Temple and Schur bounds for Mn₄ as a square with coupled diagonals

All 4 sites are Mn²⁺ (s = 5/2). H = Σ J Sᵢ·Sⱼ over 6 bonds (model values, cm⁻¹):
J = 4 on 3–4
J = 3 on 1–2, 1–4, 2–3
J = 2 on 1–3, 2–4
Bound E(S), the lowest energy of total spin S, and find the ground state's spin.

Bounds are rounded outwards (lower ones down, upper ones up), and the squared elements w and the terms of Schur's sum are rounded up. Errors and differences come from the printed numbers.

With S(…) summing spins, H is H₀ = 2 S₁·S₃ + 2 S₂·S₄ + 3 S(1,3)·S(2,4) plus V = S₃·S₄. If S(1,3) and S(2,4) have spins a and b, H₀ has Kambe's levels ε = −0.5 a(a+1) − 0.5 b(b+1) + 1.5 S(S+1) − 35. Also S₃·S₄ ≥ −(5/2)×(5/2 + 1) = −8.75.

By Weyl, a sector's nth level is at least its nth ε − 8.75; ρ is this bound for n = 2. Its first Kambe state has ⟨H⟩ = η ≥ E, where each bond of V adds J × projection factors × the dot product of the groups it joins. V's squared elements w to other states follow from 6j symbols, and only nonzero ones are listed. Temple gives E ≥ η − Σw/(ρ − η) if η < ρ. The Schur complement gives E ≥ L if L < ρ and Σ w/(ε − 8.75 − L) ≤ η − L.

S = 0, 6 multiplets: (a, b) = (5, 5) at ε = −65, (4, 4) at −55, (3, 3) at −47, (2, 2) at −41, …
  η = −65 + 1×(1/2)×(1/2)×(−30) = −72.5, and ρ = −63.75.
  To (4, 4) at −55: w < 1.91
  Temple: E ≥ −72.5 − 1.91/8.75 ≥ −72.719.
  Schur: L = −72.714 works, as 1.91/8.964 ≤ 0.2131 ≤ 0.214.

S = 1, 15 multiplets: (a, b) = (5, 5) at ε = −62, (4, 5) at −57, (5, 4) at −57, (4, 4) at −52, …
  η = −62 + 1×(1/2)×(1/2)×(−29) = −69.25, and ρ = −65.75.
  To (4, 5) at −57: w = 3/8 = 0.375
  To (5, 4) at −57: w = 3/8 = 0.375
  To (4, 4) at −52: w < 1.834
  Temple: E ≥ −69.25 − 2.584/3.5 ≥ −69.989.
  Schur: L = −69.649 works, as 0.375/3.899 + 0.375/3.899 + 1.834/8.899 ≤ 0.0962 + 0.0962 + 0.2061 = 0.3985 ≤ 0.399.

Diagonalization certifies −72.654394 ≤ E(0) ≤ −72.654393. Errors from that upper end, relative to η − E ≈ −72.5 + 72.654393 = 0.154393, with Schur and Ritz keeping the lowest Kambe states exactly:
  Weyl: ≥ −73.75 (710%)
  Temple: ≥ −72.719 (42%)
  1 state: ≥ −72.714 (39%), ≤ −72.5 (100%)
  2 states: ≥ −72.6556 (0.78%), ≤ −72.6509 (2.3%)
  3 states: ≥ −72.654413 (0.013%), ≤ −72.654332 (0.040%)
Second-order perturbation theory, −72.5 − 1.91/10 ≈ −72.691, is too low by 24% of η − E.

For other spins Weyl gives E(2) ≥ −64.75 from (5, 5), E(3) ≥ −55.75 from (5, 5), E(4) ≥ −43.75 from (5, 5), and no less for the rest. So S = 0 is lowest, by between −69.649 + 72.654393 = 3.005393 and −69.25 + 72.654394 = 3.404394 cm⁻¹.